Four strictly correlated electrons in a Gaussian dot with a super-Gaussian core

In the continuous plane, four electrons have a density ρ that is the sum of a part ∝ exp(−r³), holding 1.5, and a part ∝ exp(−r²/9), holding 2.5. Pairs at distance d repel with w = 1/d. V is the least mean repulsion of any plan, a joint distribution of the 4 positions with density ρ.

Bounds on V and on integrals are rounded outwards (lower ones down, upper ones up), and percentages come from the printed numbers. The tangent's constant term is rounded down.

For a closed-form bound, project each position stereographically to a unit vector X in three dimensions, with r = 1.4 on the equator. Then 1/d = cc′/|X − X′| for c² = 2.8/(1.96 + r²). By its tangent in |X − X′|² near 1.65², 1/|X − X′| is at least 0.6864 + 0.2226 X·X′. The pair sums are squares of Σc and ΣcX less self-terms, and a mean square is at least the squared mean. With ∫ρc ≥ 3.138, ∫ρc² ≤ 2.781 and |∫ρcX| ≥ 0.58, this gives V ≥ ½[0.6864(3.138² − 2.781) + 0.2226(0.58² − 2.781)] ≥ 2.15.

Upper bounds. The mean number N(r) within r is 1, 2, … at r = 0.776, 1.46, 2.87. Cut ρ into 1600 thin annuli of equal weight, deal them into 400 equally likely configurations, optimize each one's angles and rotate it at random. Placing electrons at N(r) = t, 1 + t, 2 + t, … for 0 < t < 1 gives V ≤ 2.22985, the zigzag t, 2 − t, 2 + t, 4 − t gives 2.16426, and annealing the deal gives 2.15806 (3 s).

Lower bounds. Suppose w ≥ g = u(r) + u(r′) + Σ_{l≤L} K_l(r, r′) cos lθ at all radii and mutual angles θ, where each kernel K_l is positive semidefinite. Summed over all pairs and self-pairs, its term is a sum of squared multipole moments, which average at least those of ρ (zero for l > 0). So V ≥ 3∫ρu + ½∬ρρK₀ − ½Σ∫ρK_l(r, r). A semidefinite program finds g in 18 radial splines, and interval arithmetic checks it everywhere, lowering it slightly where needed. Gaps to the best plan are relative to its repulsion:
L | unknowns | V ≥ | gap | time | g at r = r′ = 1.5
0 | 171 | 1.93241 | 10% | 5 s | 0.333
1 | 342 | 2.15693 | 0.052% | 7 s | 0.454 + 0.139 cos θ
2 | 513 | 2.15707 | 0.046% | 8 s | 0.459 + 0.145 cos θ + 0.004 cos 2θ
3 | 684 | 2.15714 | 0.043% | 9 s | 0.458 + 0.144 cos θ + 0.003 cos 2θ
Terms of g under 0.0005 in size are left out.

So 2.15714 ≤ V ≤ 2.15806. What follows is uncertified.

The bound's derivative approximates the Kantorovich potential v = δV/δρ; a trap −v would balance the repulsion. The last three columns are averages over the best plan, for an electron at r and for the count within r:
r | N(r) | ρ | v − v(4.8) | r² × outward force | distance to nearest neighbour | count's variance
0.32 | 0.20 | 0.60 | 1.41 | 0.04 | 1.5 | 0.16
0.57 | 0.59 | 0.52 | 1.30 | 0.16 | 1.5 | 0.24
0.78 | 1.01 | 0.41 | 1.19 | 0.33 | 1.5 | 0.11
0.99 | 1.41 | 0.28 | 1.07 | 0.55 | 1.5 | 0.24
1.3 | 1.84 | 0.13 | 0.904 | 0.90 | 1.7 | 0.16
1.7 | 2.18 | 0.068 | 0.712 | 1.28 | 1.8 | 0.23
2.3 | 2.61 | 0.049 | 0.484 | 1.71 | 2.4 | 0.24
2.9 | 3.02 | 0.035 | 0.315 | 2.01 | 2.8 | 0.08
3.6 | 3.41 | 0.021 | 0.170 | 2.28 | 3.4 | 0.24
4.8 | 3.81 | 0.0068 | 0 | 2.62 | 4.4 | 0.16

How closely the rounded series for g follow w at r = r′ = 1.5:
θ | w | L = 1 | L = 2 | L = 3
15° | 2.554 | 0.588 | 0.603 | 0.600
30° | 1.288 | 0.574 | 0.587 | 0.584
45° | 0.871 | 0.552 | 0.562 | 0.560
60° | 0.667 | 0.524 | 0.530 | 0.529
75° | 0.548 | 0.490 | 0.493 | 0.493
90° | 0.471 | 0.454 | 0.455 | 0.455
105° | 0.420 | 0.418 | 0.418 | 0.418
120° | 0.385 | 0.385 | 0.385 | 0.385
150° | 0.345 | 0.334 | 0.335 | 0.335
180° | 0.333 | 0.315 | 0.318 | 0.317

Each program's dual is a relaxed pair distribution. In any plan 4 + 2⟨Σ_{i<j} cos lθ⟩ is a mean square, but these distributions need to keep it nonnegative only for l ≤ L:
l | L = 1 | L = 2 | L = 3 | plan
1 | 0.5 | 0.5 | 0.5 | 0.5
2 | 0.5 | 0.4 | 0.5 | 0.5
3 | 7 | 6 | 7 | 6
4 | 7 | 5 | 5 | 6
5 | 2.7 | 1.9 | 3 | 2.1
6 | 6 | 6 | 4 | 5

Some of the plan's configurations, as radii and angles from the outermost, with their repulsion before rounding:
3.5 at 0°, 1.8 at 125°, 1.5 at 242°, 0.23 at 16°: repulsion 2.21
3.7 at 0°, 2.2 at 143°, 1.1 at 254°, 0.40 at 52°: repulsion 2.16
3.3 at 0°, 2.8 at 158°, 0.94 at 260°, 0.52 at 74°: repulsion 2.12
4.2 at 0°, 2.2 at 167°, 0.87 at 270°, 0.63 at 69°: repulsion 2.13
3.6 at 0°, 2.7 at 180°, 0.73 at 275°, 0.72 at 85°: repulsion 2.11